¹⁶N in the p1/2–s1/2–d5/2 shell model with a Gaussian force, spin 6

¹⁶N is modelled as one proton and three neutrons outside an inert ¹²C core, in the finite basis of the orbits 0p1/2, 1s1/2 and 0d5/2 at ε = 0, 3.1 and 3.9 MeV. They interact only through the force v exp(−r₁₂²/(0.8 b)²), for oscillator orbitals of length b, with v = −48, −32, −8 and 20 MeV in triplet-even, singlet-even, triplet-odd and singlet-odd states. Bound E, the lowest of the 6 levels with spin I = 6 and either parity.

Bounds are rounded outwards (lower ones down, upper ones up). Gaps come from the printed numbers, and each set of other percentages is rounded to sum to 100%, counting any unlisted rest.

Diagonal elements of the interaction V, in MeV:
p1/2–p1/2, J = 0, 1: −1.38, −2.32
p1/2–s1/2, J = 0, 1: −2.72, −1.58 (T = 0) and −0.28, −0.79 (T = 1)
p1/2–d5/2, J = 2, 3: −2.52, −1.97 (T = 0) and −0.24, −1.06 (T = 1)
s1/2–s1/2, J = 0, 1: −1.65, −2.47
s1/2–d5/2, J = 2, 3: −0.57, −2.08 (T = 0) and −0.90, −0.17 (T = 1)
d5/2–d5/2, J = 0…5: −1.98, −1.19, −0.71, −1.04, −0.40, −2.24
Between J = 0 pairs in p1/2, s1/2, d5/2, V ≈ [−1.38, −0.35, −1.14; −0.35, −1.65, −0.61; −1.14, −0.61, −1.98].

Average over all determinants of protons (p1/2)¹, neutrons (p1/2)² (s1/2)¹. Pair counts times means of the unrounded V, isospin 0 then 1, are 1.5·(−2.322) + 1.5·(−1.376) for p1/2–p1/2 and 0.5·(−1.866) + 2.5·(−0.663) for p1/2–s1/2. With Σε = 3.1, this centroid, taken without regard to spin, is −5.04.

H is the sum over 6 pairs of V + (ε₁ + ε₂)/3, whose lowest eigenvalues, with their (J, T), are at least −2.728 (1⁺, 0), −2.031 (0⁺, 1), −1.688 (0⁻, 0) and −1.219 (2⁻, 0). So E ≥ 6·(−2.728) ≥ −16.37. By Yang's bound one pair state holds at most 4·18/(2·20) = 9/5 pairs, so filling the multiplets gives E ≥ (27/5)·(−2.728) + (3/5)·(−2.031) ≥ −15.95.

Minimizing ⟨H⟩ over two-body density matrices that obey necessary conditions gives a lower bound. Coupled to good angular momentum, the matrix has 30 entries, with ⟨I²⟩ = 42 (which fixes the spin only on average) and ⟨T²⟩ ≥ 2. D, Q and G require ⟨O†O⟩ ≥ 0 for O = aa, a†a† and a†a, and T1 and T2 require ⟨O†O + OO†⟩ ≥ 0 for a†a†a† and a†a†a, in blocks labelled by the rank, parity and isospin of O. Where a row's optimum clearly violates a block not yet imposed, one is named. The last row gives up isospin averaging, to fix exactly Z = 1 valence proton.
conditions | blocks, largest size | E ≥ | gap | violated eigenvalue | time
D | 16, 3 | −3.42 | 215% | G(1⁺, 0): −0.61 | 10 ms
DQ | 32, 3 | −3.42 | 215% | G(1⁺, 0): −0.61 | 20 ms
DG | 36, 3 | −0.71 | 134% | T2(3/2⁺, 1/2): −0.10 | 30 ms
DQG | 52, 3 | −0.71 | 134% | T2(3/2⁺, 1/2): −0.10 | 40 ms
+T1 | 75, 8 | −0.71 | 134% | T2(3/2⁺, 1/2): −0.10 | 70 ms
+T2 | 102, 24 | 0.37 | 102% | – | 0.2 s
+sharp Z | 110, 48 | 1.18 | 78% | – | 1 s
From above, diagonalization in the better parity sector (4 states, 6 ms) gives 3.79. So 1.18 ≤ E ≤ 3.79 MeV, with the lower bound from the +sharp Z row, whose own certificate isn't printed. Gaps to that upper bound are shares of 3.36 MeV, the depth of V's lowest eigenvalue.

In the trial state, the DQG certificate's squares make up its gap of 4.50 MeV (G 71%, D 29%). Of its 20 G blocks, these matter most. Listed, from unrounded values, are the lowest eigenvalue at the DQ optimum, the MeV lost if the block is dropped, its squares' value in the trial state, and the main transitions in its leading square.
block | eigenvalue | loss | value | transitions
(1⁺, 0) | −0.61 | 0.19 | 0.85 | 45% p1/2→p1/2, 43% s1/2→s1/2, 12% d5/2→d5/2
(0⁺, 1) | −0.17 | 0.19 | 0.59 | 80% d5/2→d5/2, 15% s1/2→s1/2, 5% p1/2→p1/2
(2⁻, 0) | −0.03 | 0.13 | 0.47 | 96% d5/2→p1/2
(1⁻, 0) | −0.09 | 0.029 | 1.28 | 99% s1/2→p1/2

The orbits' occupations (uncertified), and the number of pairs in the fullest J = 0 isotriplet:
optimum | p1/2 | s1/2 | d5/2 | pairs
DQ | 1.98 | 0.08 | 1.94 | 2.41
DQG | 1.75 | 0.02 | 2.23 | 0.93
+T1 | 1.75 | 0.02 | 2.23 | 0.93
+T2 | 1.69 | 0.01 | 2.30 | 0.42
diagonalization | 1.00 | 0.86 | 2.14 | 0

The lowest level of each of these spins, with the same H, has these two lower bounds and upper bound:
I | DQG | +T2, proton number fixed exactly | E ≤
0 | −8.34 | −5.86 | −5.79
1 | −8.16 | −5.76 | −5.41
2 | −7.77 | −5.50 | −4.92
3 | −6.79 | −5.02 | −4.92
4 | −5.23 | −3.51 | −0.48
5 | −3.27 | −1.40 | −0.46
6 | −0.71 | 1.18 | 3.79
Above the I = 0 level, I = 1 lies at 0.03 to 0.45, I = 2 lies at 0.29 to 0.94 and I = 3 lies at 0.77 to 0.94 MeV, and I = 4, 5 and 6 lie above it too.